H₅⁴⁺ as an irregular cluster: a lower bound from the local energy of a combination of Slater functions

An electron moves around these fixed nuclei, with positions (x, y, z) in bohr:
  1: charge 1 at (−2.2, −0.4, 0)
  2: charge 1 at (−0.6, 0, 0.6)
  3: charge 1 at (0.1, 1.4, −0.5)
  4: charge 1 at (0.9, −1, −0.7)
  5: charge 1 at (1.8, 0, 0.5)
E is the ground-state energy. In atomic units, without the constant repulsion between the nuclei, H = −∇²/2 + V, where V is the sum over the nuclei of −(charge)/(distance from the nucleus). Write Δ for ∇².
A variational calculation with many Gaussians gives E ≈ −2.5826 (computed). The task is to prove a lower bound without a basis set.

Terms that are alike share a coefficient, and are written as sums:
  Σ is over all the nuclei
  Σ_A is over nucleus 1
  Σ_C is over nucleus 3
  Σ_D is over nucleus 4
  Σ_K is over the pair (1, 2), 1.8 apart
  Σ_L is over the pair (4, 5), 1.8 apart
  Σ_N is over the pair (2, 4), 2.2 apart
  Σ_O is over the pair (2, 5), 2.4 apart
  Σ_U is over the triple (2, 3, 4)
Inside a sum, a, b and d are the electron's distances from the first, second and third nucleus. So |∇a| = 1 and Δa = 2/a, and c = ∇a·∇b is the cosine of the angle between the directions to the two nuclei. Also r² = x² + y² + z².

For a positive function P, which may have cusps but no kink across a surface, the local energy of φ = P is
  W = Hφ/φ = V − ΔP/(2P).
For any state ψ, integration by parts gives ⟨ψ|H − W|ψ⟩ = ∫|∇ψ − ψ∇φ/φ|²/2 ≥ 0, so E ≥ inf W (Barta's inequality). If P is a linear combination of fixed functions, W ≥ a given bound is one linear constraint on the coefficients for each point, so the best bound comes from linear programs, and needs no integrals. Only a few constraints are active. Adding a multiple of f to P changes W at the rate ((V − W)f − Δf/2)/P. The sum of these rates, weighted by the active constraints' Lagrange multipliers, is the rate at which the best bound starts to change, so it gives the coefficient's sign. The exception is an f that outgrows P far away, as a negative coefficient would then make P negative. Limits are for ε → 0⁺. Where W diverges, the constraint is that its leading coefficient is not negative, and the rates are those of that coefficient. The rates use the printed coefficients. Multipliers and optimized values are only computed. The multipliers add up to 1, apart from those where W diverges, and negligible ones are left out. “Proved” means that P > 0 and W ≥ the bound were verified for all configurations by interval arithmetic on boxes, with 1/r as a coordinate far away, and with each pole bounded through its coefficient. Proved bounds are rounded down, and the gaps and their percentages come from the bounds and E as printed.

Far away, W tends to −k²/2 if P falls off as exp(−kr), so the bound can only approach E if k ≤ √(−2E) ≈ 2.27. Start with equal orbitals on all the nuclei, P = Σ(exp(−1.9a)). At a nucleus, W has a pole with coefficient 1.9/P minus the charge. For one nucleus of each kind:
  nucleus 1: P ≈ 1.042, coefficient 0.823
  nucleus 2: P ≈ 1.087, coefficient 0.748
  nucleus 3: P ≈ 1.048, coefficient 0.813
  nucleus 4: P ≈ 1.057, coefficient 0.798
  nucleus 5: P ≈ 1.054, coefficient 0.803
No pole is negative, and E ≥ −3.72 is proved, which leaves a gap of 1.1 to the computed E. W is lowest at (0.4, 0.1, −0.1), 1.2 from nucleus 2, which is constraint (1).

Each new term comes from a scan of simple ones, with exponents and constants sized from the variational calculation. Every candidate in turn is added, with all the coefficients roughly optimized, and is set aside if that fails or makes them very large. One of the rest is picked by how close its bound comes to the computed E, with a penalty for a long formula. The other candidates shown are sampled afterwards, favouring those that gain, but leaving out any that beat it or nearly tie. Pairs of the candidates shown are tried too, though some may be skipped. A pair is kept only if it looks clearly better than those tried that include the term picked and have no tiny coefficient. The search also tries dropping a term that it added earlier. These tries are reported only when they are adopted.

Round 1. About 220 candidates are tried for a term βf, including these:
  f = Σ_C(a exp(−1.9a)), Δf = Σ_C((2/a − 7.6 + 3.61a) exp(−1.9a)). It outgrows P far away, so β ≥ 0.
  f = exp(−3√(5 + r²)), Δf = (9r²/(5 + r²) + 3r²/((5 + r²)√(5 + r²)) − 9/√(5 + r²)) exp(−3√(5 + r²)).
  f = Σ_D(a exp(−6a)), Δf = Σ_D((2/a − 24 + 36a) exp(−6a)).
  f = Σ_D(a exp(−3a)), Δf = Σ_D((2/a − 12 + 9a) exp(−3a)).
  f = exp(−1.9√(5 + r²)), Δf = (3.61r²/(5 + r²) + 1.9r²/((5 + r²)√(5 + r²)) − 5.7/√(5 + r²)) exp(−1.9√(5 + r²)).
With all the coefficients optimized again:
  f | rate at (1) | best β | bound
  Σ_C(a exp(−1.9a)) | 0.26 | 0.85 | −3.61
  exp(−3√(5 + r²)) | 0.0078 | 510 | −3.20
  Σ_D(a exp(−6a)) | −0.012 | −3.0 | −3.68
  Σ_D(a exp(−3a)) | −0.015 | no gain (meaning under about 1% of what is left to gain)
  exp(−1.9√(5 + r²)) | 0.068 | 59 | −3.09
Keep exp(−1.9√(5 + r²)), so that P = Σ(exp(−1.9a)) + β exp(−1.9√(5 + r²)).
With β = 50, E ≥ −3.11 is proved, which leaves a gap of 0.53.

Round 2. About 220 candidates are tried for a term γf, including these:
  f = Σ_N(exp(−0.95a − 0.95b)/(a + b)), Δf = Σ_N((−1.9/(a(a + b)) − 1.9/(b(a + b)) + 1.805(1 + c)/(a + b) − 2/(a(a + b)²) − 2/(b(a + b)²) + 3.8(1 + c)/(a + b)² + 4(1 + c)/(a + b)³) exp(−0.95a − 0.95b)).
  f = Σ_N((b² − a²) exp(−3b)), Δf = Σ_N((6a²/b − 18b − 9a² + 12ac + 9b²) exp(−3b)).
  f = z² exp(−3√(5 + r²)), Δf = (2 + 9r²z²/(5 + r²) + 3r²z²/((5 + r²)√(5 + r²)) − 21z²/√(5 + r²)) exp(−3√(5 + r²)).
  f = x² exp(−3√(5 + r²)), Δf = (2 + 9r²x²/(5 + r²) + 3r²x²/((5 + r²)√(5 + r²)) − 21x²/√(5 + r²)) exp(−3√(5 + r²)).
  f = Σ_O(exp(−0.95a − 1.9b)), Δf = Σ_O((−1.9/a − 3.8/b + 0.9025(5 + 4c)) exp(−0.95a − 1.9b)).
With all the coefficients optimized again:
  f | best γ | bound
  Σ_N(exp(−0.95a − 0.95b)/(a + b)) | no gain
  Σ_N((b² − a²) exp(−3b)) | 0.051 | −3.05
  z² exp(−3√(5 + r²)) | −190 | −3.01
  x² exp(−3√(5 + r²)) | 91 | −2.98
  Σ_O(exp(−0.95a − 1.9b)) | 1.1 | −3.08
Keep x² exp(−3√(5 + r²)), so that P = Σ(exp(−1.9a)) + β exp(−1.9√(5 + r²)) + γx² exp(−3√(5 + r²)).
With γ = 90 and β = 40, E ≥ −2.99 is proved, which leaves a gap of 0.41.
At the optimum, the active constraints are:
  (1) (−0.28, 0.18, 0.3), 0.47 from nucleus 2: multiplier 0.49
  (2) (1.3, −0.5, −0.1), 0.88 from nucleus 4: multiplier 0.37
  (3) (0, 0.8, −0.1), 0.73 from nucleus 3: multiplier 0.14

Round 3. About 220 candidates are tried for a term δf, including these:
  f = Σ_L(ab exp(−0.95a − 0.95b)), Δf = Σ_L((2a/b + 2b/a − 1.9a(2 + c) − 1.9b(2 + c) + 2c + 1.805ab(1 + c)) exp(−0.95a − 0.95b)). It outgrows P far away, so δ ≥ 0.
  f = Σ_U(exp(−0.64a − 0.64b − 0.64d)).
  f = Σ_A(a² exp(−1.9a)), Δf = Σ_A((6 − 11.4a + 3.61a²) exp(−1.9a)). It outgrows P far away, so δ ≥ 0.
  f = Σ_K(a² exp(−1.9b)), Δf = Σ_K((6 − 3.8a²/b + 3.61a² − 7.6ac) exp(−1.9b)). It outgrows P far away, so δ ≥ 0.
  f = z² exp(−1.9√(5 + r²))/(5 + r²), Δf = (2/(5 + r²) − 13.3z²/((5 + r²)√(5 + r²)) − 14z²/(5 + r²)² + 3.61r²z²/(5 + r²)² + 9.5r²z²/((5 + r²)²√(5 + r²)) + 8r²z²/(5 + r²)³) exp(−1.9√(5 + r²)).
  f = Σ_O(a exp(−1.9b)), Δf = Σ_O((2/a − 3.8a/b + 3.61a − 3.8c) exp(−1.9b)). It outgrows P far away, so δ ≥ 0.
With all the coefficients optimized again:
  f | rates at (1), (2), (3) | weighted sum | best δ | bound
  Σ_L(ab exp(−0.95a − 0.95b)) | −0.076, 0.089, −0.025 | −0.0078 | no gain
  Σ_U(exp(−0.64a − 0.64b − 0.64d)) | 0.059, 0.0017, 0.092 | 0.042 | 5.6 | −2.87
  Σ_A(a² exp(−1.9a)) | −0.082, −0.019, −0.037 | −0.052 | no gain
  Σ_K(a² exp(−1.9b)) | 2.2, −0.19, −0.099 | 0.99 | 0.019 | −2.97
  z² exp(−1.9√(5 + r²))/(5 + r²) | −0.0018, −0.0013, −0.0023 | −0.0017 | −38 | −2.92
  Σ_O(a exp(−1.9b)) | −0.074, −0.28, −0.063 | −0.15 | no gain
Keep Σ_U(exp(−0.64a − 0.64b − 0.64d)), so that P = Σ(exp(−1.9a)) + β exp(−1.9√(5 + r²)) + γx² exp(−3√(5 + r²)) + δ Σ_U(exp(−0.64a − 0.64b − 0.64d)).
With δ = 6, γ = 230 and β = 30, E ≥ −2.88 is proved, which leaves a gap of 0.30.

So far, P = Σ(exp(−1.9a)) + 30 exp(−1.9√(5 + r²)) + 230x² exp(−3√(5 + r²)) + 6 Σ_U(exp(−0.64a − 0.64b − 0.64d))
gives E ≥ −2.88. The gap is 12% of the binding energy, −E.

The search went further, and tried other values of k. Those steps are left out, as each gained little or was not proved, but they did lead to a better bound. The best one proved is E ≥ −2.82, which leaves a gap of 0.24, and comes from
  P = Σ(exp(−1.9a)) + 27 exp(−1.9√(5 + r²)) + 300x² exp(−3√(5 + r²)) + 7 Σ_U(exp(−0.64a − 0.64b − 0.64d)) + 2.7z exp(−3√(1 + r²)) − 0.27 Σ_D(exp(−1.9a)).